Building Bazley's bound for ¹A₁, ³B₂ and ¹B₂ in Li₂H⁵⁺ (isosceles triangle with apex angle 30°, R = 1 bohr)

Two electrons move in the continuum around fixed nuclei: Li(1) and Li(2) are each a distance R from H, at an angle of 30°, where R = 1. In atomic units Ĥ = h₁ + h₂ + 1/r₁₂, with h = −∇²/2 − 3/r_Li(1) − 1/r_H − 3/r_Li(2). Energies omit the nuclear repulsion, 9/0.5176 + 2·3/1 ≈ 23.39. The point group is C2v, with Li(1) at (0, 0.26, −0.14), H at (0, 0, 0.83) and Li(2) at (0, −0.26, −0.14). In each of the sectors ¹A₁ (totally symmetric), ³B₂ (transforming like y) and ¹B₂, the levels are E₀ ≤ E₁ ≤ …, with each multiplet counted once. Which configurations carry the lower bound on E₀?

Bounds are rounded outwards (lower ones down, upper ones up). Gaps and percentages come from the printed numbers.

The states of h below −1.17 are counted by the eigenvalues above 1 of its Birman–Schwinger kernel. Expanding that in 1950 Sturmians, with a bound on the rest, shows that eigenvalue number 31 is at most 0.938, so there are only 30: 13×a₁ + 7×b₂ + 7×b₁ + 3×a₂. Gaussian orbitals |i⟩ approximate those, and 3×b₂ + 3×b₁ + 5×a₁ + a₂ more, marked °, allow for correlation. Bounds on their residuals prove h ≥ Σ eᵢ|i⟩⟨i| − 1.17(1 − P), where P projects on all 42. These are the main ones used below, with their radius about the centre of charge, their mean inverse distance from each kind of centre (which shows where they sit) and their e:

orbital | √⟨r²⟩ | ⟨1/r_Li(1)⟩ | ⟨1/r_H⟩ | e
1a₁ | 0.474 | 2.92 | 1.04 | −12.115
1b₂ | 0.735 | 2.16 | 0.93 | −6.584
2a₁ | 0.947 | 1.25 | 1.67 | −5.447
3a₁ | 1.3 | 1.09 | 0.70 | −4.197
2b₂ | 1.7 | 0.86 | 0.77 | −2.909
3b₂ | 1.8 | 0.77 | 0.60 | −2.664
7a₁ | 2.6 | 0.56 | 0.42 | −2.099
4b₂ | 3.2 | 0.47 | 0.44 | −1.609
7b₂ | 3.4 | 0.43 | 0.35 | −1.497
13a₁ | 4.4 | 0.34 | 0.28 | −1.257
8b₂° | 2.1 | 1.59 | 0.67 | −0.620
17a₁° | 1.7 | 1.91 | 0.88 | 0.264
10b₂° | 0.77 | 3.10 | 0.98 | 4.732

Without repulsion a configuration has its bare energy, the sum of its e. A state with an electron outside P is only known to lie above −12.115 − 1.17 = −13.285, a ceiling on every bound from these orbitals. Bazley's projection restores part of the repulsion: by Cauchy–Schwarz, 1/r₁₂ is at least the operator that is (Q r₁₂ Q)⁻¹ on a set Q of configurations and 0 elsewhere, so that replacement lowers every level. A bound is set either by an eigenvalue of the matrix inside Q or by something left outside. Q starts from the lowest configuration. Each later step adds the lowest one outside if that holds the bound down, and otherwise the one that gains most at that step. The first few give a certificate: with their bare energies D on a diagonal and a rounded matrix M ≥ Q r₁₂ Q, completing squares in D + M⁻¹ − x leaves as many negative ones as there are eigenvalues below x. That is done with the exact M⁻¹ and shown rounded, without terms under 0.0005, and rounding M and x can leave it a little below the table's row for the same configurations. The conclusions use each table's last row, and not these short certificates.

¹A₁ has 18·19/2 (a₁⊗a₁) + 10·11/2 (b₂⊗b₂) + 10·11/2 (b₁⊗b₁) + 4·5/2 (a₂⊗a₂) = 291 configurations. From above, 256 correlated Gaussians give −22.0886, which leaves 2.1414 to recover from bare (1a₁)².

added to Q | its bare energy | bound set by | E₀ ≥ | recovered
(1a₁)² | −12.115 − 12.115 = −24.230 | Q's matrix | −22.532 | 79.3%
1a₁ 3a₁ | −12.115 − 4.197 = −16.312 | Q's matrix | −22.485 | 81.5%
(1b₂)² | −6.584 − 6.584 = −13.168 | Q's matrix | −22.452 | 83.0%
1a₁ 17a₁° | −12.115 + 0.264 = −11.851 | Q's matrix | −22.426 | 84.2%
1a₁ 7a₁ | −12.115 − 2.099 = −14.214 | Q's matrix | −22.405 | 85.2%
1a₁ 13a₁ | −12.115 − 1.257 = −13.372 | Q's matrix | −22.381 | 86.3%
1b₂ 10b₂° | −6.584 + 4.732 = −1.852 | Q's matrix | −22.374 | 86.7%
all 291 |  | Q's matrix | −22.225 | 93.6%

For the first three, with x = −22.458:

rows of M | rows of M⁻¹, to four decimals | diagonal of D + M⁻¹ − x
0.590  −0.150  −0.112 | 1.7826  0.1980  0.1970 | 0.0106
−0.150  1.261  0.090 | 0.1980  0.8206  −0.0560 | 6.9666
−0.112  0.090  0.923 | 0.1970  −0.0560  1.1128 | 10.4028

The quadratic form is about 10.403(v₃ + 0.019v₁ − 0.005v₂)² + 6.966(v₂ + 0.029v₁)² + 0.0012v₁². Outside Q nothing is below 1a₁ 2a₁ at −17.562, so E₀ ≥ −22.458, against the table's −22.452.

³B₂ has 18·10 (a₁⊗b₂) + 10·4 (b₁⊗a₂) = 220 configurations. From above, 256 correlated Gaussians give −17.4157, which leaves 1.2833 to recover from bare 1a₁ 1b₂.

added to Q | its bare energy | bound set by | E₀ ≥ | recovered
1a₁ 1b₂ | −12.115 − 6.584 = −18.699 | Q's matrix | −17.580 | 87.2%
1b₂ 3a₁ | −6.584 − 4.197 = −10.781 | Q's matrix | −17.562 | 88.6%
1a₁ 2b₂ | −12.115 − 2.909 = −15.024 | Q's matrix | −17.548 | 89.7%
1b₂ 17a₁° | −6.584 + 0.264 = −6.320 | Q's matrix | −17.540 | 90.3%
1b₂ 7a₁ | −6.584 − 2.099 = −8.683 | Q's matrix | −17.534 | 90.8%
1a₁ 8b₂° | −12.115 − 0.620 = −12.735 | Q's matrix | −17.529 | 91.2%
1a₁ 4b₂ | −12.115 − 1.609 = −13.724 | Q's matrix | −17.522 | 91.7%
all 220 |  | Q's matrix | −17.445 | 97.7%

For the first three, with x = −17.55:

rows of M | rows of M⁻¹, to four decimals | diagonal of D + M⁻¹ − x
0.894  −0.149  −0.156 | 1.1555  0.1147  0.1020 | 0.0065
−0.149  1.433  0.076 | 0.1147  0.7109  −0.0215 | 7.4799
−0.156  0.076  1.682 | 0.1020  −0.0215  0.6050 | 3.1310

The quadratic form is about 7.480(v₂ + 0.015v₁ − 0.003v₃)² + 3.131(v₃ + 0.033v₁)² + 0.0014v₁². Outside Q nothing is below 1a₁ 3b₂ at −14.779, so E₀ ≥ −17.55, against the table's −17.548.

¹B₂ has 18·10 (a₁⊗b₂) + 10·4 (b₁⊗a₂) = 220 configurations. From above, 256 correlated Gaussians give −16.7968, which leaves 1.9022 to recover from bare 1a₁ 1b₂.

added to Q | its bare energy | bound set by | E₀ ≥ | recovered
1a₁ 1b₂ | −12.115 − 6.584 = −18.699 | Q's matrix | −17.203 | 78.6%
1a₁ 2b₂ | −12.115 − 2.909 = −15.024 | Q's matrix | −17.161 | 80.9%
1a₁ 10b₂° | −12.115 + 4.732 = −7.383 | Q's matrix | −17.135 | 82.2%
1a₁ 8b₂° | −12.115 − 0.620 = −12.735 | Q's matrix | −17.106 | 83.7%
1a₁ 4b₂ | −12.115 − 1.609 = −13.724 | Q's matrix | −17.074 | 85.4%
1a₁ 3b₂ | −12.115 − 2.664 = −14.779 | Q's matrix | −17.053 | 86.5%
1a₁ 7b₂ | −12.115 − 1.497 = −13.612 | Q's matrix | −17.039 | 87.3%
all 220 |  | Q's matrix | −16.920 | 93.5%

For the first three, with x = −17.138:

rows of M | rows of M⁻¹, to four decimals | diagonal of D + M⁻¹ − x
0.669  −0.198  −0.086 | 1.5804  0.1981  0.2101 | 0.0194
−0.198  1.671  −0.086 | 0.1981  0.6269  0.0975 | 2.7409
−0.086  −0.086  0.728 | 0.2101  0.0975  1.4100 | 11.1650

The quadratic form is about 11.165(v₃ + 0.019v₁ + 0.009v₂)² + 2.740(v₂ + 0.072v₁)² + 0.0014v₁². Outside Q nothing is below 1a₁ 3b₂ at −14.779, so E₀ ≥ −17.138, against the table's −17.135.

Taking out of the full Q every configuration with an orbital of one symmetry lowers the bounds by:

orbitals | ¹A₁ | ³B₂ | ¹B₂
a₁ | 2.005 (to bare (1a₁)²) | 1.254 (to bare 1a₁ 1b₂) | 1.779 (to bare 1a₁ 1b₂)
b₂ | 0.087 | 1.254 (to bare 1a₁ 1b₂) | 1.779 (to bare 1a₁ 1b₂)
b₁ | 0.034 | 0.007 | 0.022
a₂ | 0.002 | 0.007 | 0.022

The full bounds took 38 s. In the vector that attains each (uncertified), the slack comes from the projected repulsion and from replacing h by e. Those two parts reach from the unrounded bound up to that vector's own true energy, and so need not add up to the gap to the Gaussians' upper bound. That gap is also given relative to the ionization energy (the ion's ground energy, from a separate trial function, less this level's upper bound: −12.110 + 22.088 = 9.978 for ¹A₁, −12.110 + 17.415 = 5.305 for ³B₂, −12.110 + 16.796 = 4.686 for ¹B₂).

sector | leading weights | true − projected repulsion | ⟨h₁ + h₂⟩ − bare | gap
¹A₁ | (1a₁)² 0.994, 1a₁ 3a₁ 0.0024, (1b₂)² 0.00083 | 2.0781 − 1.9446 = 0.1335 | 0.0135 | 0.1364 (1.4%)
³B₂ | 1a₁ 1b₂ 0.994, 1a₁ 2b₂ 0.0023, 1a₁ 3b₂ 0.00071 | 1.2462 − 1.2256 = 0.0206 | 0.0115 | 0.0293 (0.55%)
¹B₂ | 1a₁ 1b₂ 0.975, 1a₁ 2b₂ 0.013, 1a₁ 3b₂ 0.0038 | 1.7846 − 1.6631 = 0.1215 | 0.0232 | 0.1232 (2.6%)